The two lowest S levels of charges −1, −1, +3 with masses 4, 1, ∞, by a spectral homotopy

Particles 1, 2 and 3 have charges −1, −1, +3 and masses 4, 1, ∞, and move in continuous space. With ħ = 1,
H = p₁²/8 + p₂²/2 − 3/r₁ − 3/r₂ + 1/r₁₂,
where r₁ and r₂ are measured from particle 3.
The S sector has L = 0 and even parity. Its continuum starts at E∞ = −18, the 1s energy of the pair (1, 3). Enclose its lowest levels E₁ ≤ E₂, relative to the binding energies Bₖ = E∞ − Eₖ, taking the bound on E₃ from a homotopy.

Bounds and the final ranges are rounded outwards (lower ends down, upper ends up), but Ritz values along the path to the nearest. Gaps, shortfalls and margins come from the printed numbers, unless stated otherwise.

The start. Dropping 1/r₁₂ leaves the hydrogenic H(0), whose lowest S levels are at least −22.5000 (1s1s), −19.1250 (1s2s), −18.5000 (1s3s), −18.2813 (1s4s), −18.1800 (1s5s), −18.1250 (1s6s) and −18.0919 (1s7s).

The homotopy. H(t) = H(0) + t × 1/r₁₂ increases with t, so a lower bound on a level holds for all later t. Each step picks a t at which level j is still under the known bound ρ on level j + 1, and bounds level j by Temple's inequality, Eⱼ ≥ ⟨H⟩ − σ²/(ρ − ⟨H⟩), for a function of 102 terms with variance σ². It starts from H(0)'s level 7, and rounds each bound down:
t | known | ⟨H(t)⟩ | σ² | new
0.41 | E₇ ≥ −18.0919 | −18.09347 | 2.21e-6 | E₆ ≥ −18.0949
0.795 | E₆ ≥ −18.0949 | −18.09796 | 8.47e-6 | E₅ ≥ −18.1008
1 | E₅ ≥ −18.1008 | −18.12644 | 1.96e-5 | E₄ ≥ −18.1273
1 | E₄ ≥ −18.1273 | −18.21798 | 7.33e-4 | E₃ ≥ −18.2261
So the index falls from 7 to 3, and that level's Ritz value at t = 1 is −18.2257.

The lowest Ritz values along the path, in the homotopy's space of 102 terms:
t | E₁ | E₂ | E₃ | E₄ | E₅
0 | −22.5000 | −19.1250 | −18.5000 | −18.2813 | −18.1800
0.25 | −21.8272 | −18.9509 | −18.4218 | −18.2370 | −18.1516
0.5 | −21.2016 | −18.7905 | −18.3499 | −18.1965 | −18.1256
0.75 | −20.6247 | −18.6441 | −18.2846 | −18.1596 | −18.1020
1 | −20.0982 | −18.5118 | −18.2257 | −18.1264 | −18.0807

Temple and Lehmann. Take the bound on E₃ as ρ = −18.2261. No level lies between E₂ and ρ, so (H − E₂)(H + 18.2261) ≥ 0. Any ψ with ⟨H⟩ < −18.2261 and variance σ² then gives E₂ ≥ ⟨H⟩ − σ²/(−18.2261 − ⟨H⟩). Temple's bound uses the second Rayleigh–Ritz function, and Lehmann's the function that maximizes the right-hand side, among
ψ = P(Ω) exp(−12r₁ − 1.7r₂) + P(Ω − 1) exp(−14r₁ − 14r₂),
where each P(n) is any polynomial of degree n in r₁, r₂, r₁₂ (absent for n < 0). For φ = exp(−12r₁ − 1.7r₂), with θᵢ the angle at particle i,
Hφ/φ ≈ −19.445 − 1.3/r₂ + 1/r₁₂,
[H, r₁₂]φ/φ ≈ −1.25/r₁₂ + 3 cos θ₁ + 1.7 cos θ₂,
so a factor 1 + 0.8r₁₂ cancels φ's pole at r₁₂ = 0. The table gives the Ritz upper bound, that function's variance, the two lower bounds, and the gap from Lehmann to Ritz.
Ω | terms | Ritz | σ² | Temple | Lehmann | gap/B₂ | seconds
1 | 5 | −18.09 | 9.47 | – | – | – | 0.01
2 | 14 | −18.46 | 1.73 | −25.9 | −18.94 | 0.94 | 0.02
3 | 30 | −18.504 | 0.422 | −20.1 | −18.538 | 0.066 | 0.04
4 | 55 | −18.5108 | 0.0619 | −18.73 | −18.5146 | 0.0074 | 0.1
5 | 91 | −18.51165 | 0.00989 | −18.547 | −18.51208 | 8.4e-4 | 0.4
6 | 140 | −18.511749 | 9.85e-4 | −18.5152 | −18.511802 | 1.0e-4 | 0.8
Up to Ω = 1 the Ritz value exceeds −18.2261, so no lower bound is given. At Ω = 2, by the unrounded values, Lehmann gives up about 0.012 in ⟨H⟩ to cut σ² from 1.73 to 0.108. Interval arithmetic certifies −18.511802 ≤ E₂ ≤ −18.511749, and the upper bound gives the scale B₂ ≈ 0.5117.

A certificate of 9 terms:
ψ = (1 − 0.92r₂ + 0.44r₁₂ − 0.3r₁₂² − 0.43r₂³ + 0.055r₁₂³) exp(−12r₁ − 1.7r₂) + (0.48r₁₂ − 4.1r₂² + 2.1r₂r₁₂) exp(−14r₁ − 14r₂)
has ⟨H⟩ ≈ −18.4929 and σ² ≈ 0.0284. Subtracting 0.0284/0.2668 gives E₂ ≥ −18.600, which is 0.17 B₂ short of the upper bound. Refitting without each term in turn, with unrounded coefficients, multiplies the shortfall by 7.7, 4.5, 2.7, 1.8, 20, 1.3, 1.8, 1.2, 1.1.

Where the slack in E₂ is. By quadrature, each range of the larger distance holds these shares of the Ritz function's probability and variance:
max(r₁, r₂) | probability at Ω = 5 | σ² at Ω = 2 | σ² at Ω = 5
below 0.04 | < 0.1% | 17.2% | 15.9%
0.04 to 0.3 | 1.5% | 76.2% | 78.2%
0.3 to 3 | 54.9% | 5.8% | 5.2%
3 to 7 | 43.4% | 0.8% | 0.5%
above 7 | 0.2% | < 0.1% | 0.2%

Level 1. The lower bound on E₂, rounded down, now serves as ρ = −18.52, with
ψ = P(Ω) exp(−12r₁ − 3.4r₂) + P(Ω − 1) exp(−20r₁ − 20r₂). Its first term has Hφ/φ ≈ −23.78 + 0.4/r₂ + 1/r₁₂.
Ω | terms | Ritz | σ² | Temple | Lehmann | gap/B₁ | seconds
0 | 1 | −19.3 | 14.1 | −38 | −38 | 8.9 | 0.01
1 | 5 | −20.01 | 4.81 | −23.3 | −20.50 | 0.23 | 0.01
2 | 14 | −20.091 | 0.849 | −20.64 | −20.121 | 0.014 | 0.02
3 | 30 | −20.0976 | 0.111 | −20.168 | −20.1017 | 0.0020 | 0.04
4 | 55 | −20.09817 | 0.0108 | −20.1051 | −20.09875 | 2.8e-4 | 0.1
5 | 91 | −20.098207 | 0.00137 | −20.09908 | −20.098297 | 4.3e-5 | 0.3
6 | 140 | −20.0982099 | 9.62e-5 | −20.098271 | −20.098221 | 5.3e-6 | 0.9
At Ω = 2, by the unrounded values, Lehmann gives up about 0.0075 in ⟨H⟩ to cut σ² from 0.849 to 0.0565. So −20.098221 ≤ E₁ ≤ −20.0982099, and the upper bound gives the scale B₁ ≈ 2.098.

A certificate of 8 terms:
ψ = (1 + 0.48r₂ + 0.7r₁₂ + 1.6r₂² − 0.74r₁r₂ + 0.75r₁r₁₂ − 0.69r₁₂² + 0.28r₁₂³) exp(−12r₁ − 3.4r₂)
has ⟨H⟩ ≈ −20.0884 and σ² ≈ 0.0488. Subtracting 0.0488/1.5684 gives E₁ ≥ −20.120, which is 0.010 B₁ short of the upper bound. Refitted without each term in turn, the shortfall grows by factors of 340, 7.4, 16, 21, 1.7, 1.7, 3.6, 1.8.

Uncertified moments of three trial functions for E₁, where a cusp is the mean logarithmic slope of ψ at contact:
function | Ritz, Ω = 2 | Lehmann, Ω = 2 | Ritz, Ω = 6
⟨r₁⟩ | 0.1260 | 0.1260 | 0.1259
⟨r₂⟩ | 0.6925 | 0.6585 | 0.7160
⟨r₁₂⟩ | 0.7096 | 0.6761 | 0.7328
⟨1/r₁₂⟩ | 2.031 | 2.109 | 2.003
cusp in r₁ (Kato's value: −12) | −12.01 | −12.00 | −12.00
cusp in r₂ (Kato's value: −3) | −4.056 | −3.053 | −3.011
cusp in r₁₂ (Kato's value: 0.8) | 0.657 | 0.724 | 0.798

What the starting level buys:
start at t = 0 | steps in t | E₃ ≥ | margin over E₂'s upper bound, in B₂
E₃ ≥ −18.5 | none | −18.5 | 0.023
E₄ ≥ −18.2813 | 0.74 | −18.2936 | 0.43
E₅ ≥ −18.18 | 0.585, 1 | −18.2269 | 0.56
E₆ ≥ −18.125 | 0.48, 0.94, 1 | −18.2262 | 0.56
E₇ ≥ −18.0919 | 0.41, 0.795, 1, 1 | −18.2261 | 0.56
For comparison, Bazley's method, which replaces 1/r₁₂ by the inverse of the matrix of r₁₂ on 10 hydrogenic states, gives E₃ ≥ −18.2479, a margin of 0.52 B₂.

What follows. Far out, particle 2 feels −2/r, so B = 2/ν² defines an effective quantum number ν. The last 2 columns show how far each lower bound falls short of the best upper one, divided by that level's scale.
k | Bₖ | ν | H(0) | Lehmann
1 | 2.0982099 to 2.0982210 | 0.976 to 0.977 | 1.1 | 5.3e-6
2 | 0.511749 to 0.511802 | 1.976 to 1.977 | 1.2 | 1.0e-4